Anticommutation bounds for the Kitaev model in a field on a trivalent cage of 1 triangle, 5 quadrilaterals, 1 pentagon and 2 heptagons

With Pauli matrices X, Y, Z on 14 sites, H is the sum of
−2XᵢXⱼ on i–j = 1–3, 2–10, 4–5, 6–7, 8–9, 11–14, 12–13
−2YᵢYⱼ on i–j = 1–5, 2–3, 4–7, 6–12, 8–13, 9–14, 10–11
−ZᵢZⱼ on i–j = 1–2, 3–4, 5–6, 7–8, 9–10, 11–12, 13–14
−2Zᵢ on every site
Bound its lowest eigenvalue E₀.

Bounds, including those on the stars' eigenvalues, are rounded outwards (lower ones down, upper ones up). Percentages come from the printed bounds.

The 35 terms alone give E₀ ≥ −28×2 − 7×1 = −63. If strings P anticommute in pairs, (Σ cP)² = Σ c². Split H into such groups, and add up their minima:
  −2X₁X₃ − 2Y₂Y₃ − 2Z₃ ≥ −√12
  −2X₂X₁₀ − 2Y₁₀Y₁₁ − 2Z₁₀ ≥ −√12
  −2X₄X₅ − 2Y₁Y₅ − 2Z₅ ≥ −√12
  −2X₆X₇ − 2Y₄Y₇ − 2Z₇ ≥ −√12
  −2X₈X₉ − 2Y₈Y₁₃ − 2Z₈ ≥ −√12
  −2X₁₁X₁₄ − 2Y₉Y₁₄ − 2Z₁₄ ≥ −√12
  −2X₁₂X₁₃ − 2Y₆Y₁₂ − 2Z₁₂ ≥ −√12
  the 14 terms left, one by one, ≥ −21
So E₀ ≥ −7×√12 − 7×1 − 7×2 ≥ −45.249.

Halving some terms between two groups does better:
  −X₁X₃ − Y₁Y₅ − 2Z₁ ≥ −√6
  −X₁X₃ − Y₂Y₃ − 2Z₃ ≥ −√6
  −X₂X₁₀ − Y₂Y₃ − 2Z₂ ≥ −√6
  −X₂X₁₀ − Y₁₀Y₁₁ − 2Z₁₀ ≥ −√6
  −X₄X₅ − Y₁Y₅ − 2Z₅ ≥ −√6
  −X₄X₅ − Y₄Y₇ − 2Z₄ ≥ −√6
  −X₆X₇ − Y₄Y₇ − 2Z₇ ≥ −√6
  −X₆X₇ − Y₆Y₁₂ − 2Z₆ ≥ −√6
  −X₈X₉ − Y₈Y₁₃ − 2Z₈ ≥ −√6
  −X₈X₉ − Y₉Y₁₄ − 2Z₉ ≥ −√6
  −X₁₁X₁₄ − Y₉Y₁₄ − 2Z₁₄ ≥ −√6
  −X₁₁X₁₄ − Y₁₀Y₁₁ − 2Z₁₁ ≥ −√6
  −X₁₂X₁₃ − Y₆Y₁₂ − 2Z₁₂ ≥ −√6
  −X₁₂X₁₃ − Y₈Y₁₃ − 2Z₁₃ ≥ −√6
  the 7 terms left, one by one, ≥ −7
So E₀ ≥ −14×√6 − 7×1 ≥ −41.293.

Or split H into stars, each with the field on a site and half of each of its bonds. Their lowest eigenvalues are at least −2.873 for {1…14}, so E₀ ≥ −40.222.

From above, take a stabilizer state with Z₁ = Z₂ = Z₃ = Z₄ = Z₅ = Z₆ = Z₇ = Z₈ = Z₉ = Z₁₀ = Z₁₁ = Z₁₂ = Z₁₃ = Z₁₄ = +1. Then Z₁Z₂ = Z₁·Z₂ = +1, Z₃Z₄ = Z₃·Z₄ = +1, Z₅Z₆ = Z₅·Z₆ = +1, Z₇Z₈ = Z₇·Z₈ = +1, Z₉Z₁₀ = Z₉·Z₁₀ = +1, Z₁₁Z₁₂ = Z₁₁·Z₁₂ = +1 and Z₁₃Z₁₄ = Z₁₃·Z₁₄ = +1. The other 14 terms average 0, as each anticommutes with one of these (X₁X₃ with Z₁, X₂X₁₀ with Z₂, X₄X₅ with Z₄, X₆X₇ with Z₆, X₈X₉ with Z₈, X₁₁X₁₄ with Z₁₁, X₁₂X₁₃ with Z₁₂, Y₁Y₅ with Z₁, …). So E₀ ≤ −14×2 − 7×1 = −35.

A Lanczos vector on 16,384 states certifies E₀ ≤ −39.40535. Relative to that upper bound, the groups are 4.8% off, the stars 2.1% and the stabilizer state 11%. A moment bound minimizes ⟨H⟩ requiring only ⟨O†O⟩ ≥ 0, for O in the span of 1 and:
  the 42 single Paulis (287 moments after symmetry): E₀ ≥ −41.656, 5.7% off
  the 35 terms, knowing only which anticommute (Lovász): E₀ ≥ −40.212, 2.0% off
  the terms, with their true products (539 moments, 0.1 s): E₀ ≥ −39.610, 0.52% off

Uncertified means of each type of term:
term | Lovász | last relaxation | a ground state
XX | 0.348 | 0.316 | 0.298
YY | 0.348 | 0.316 | 0.298
ZZ | 0.870 | 0.827 | 0.821
Z | 0.870 | 0.892 | 0.904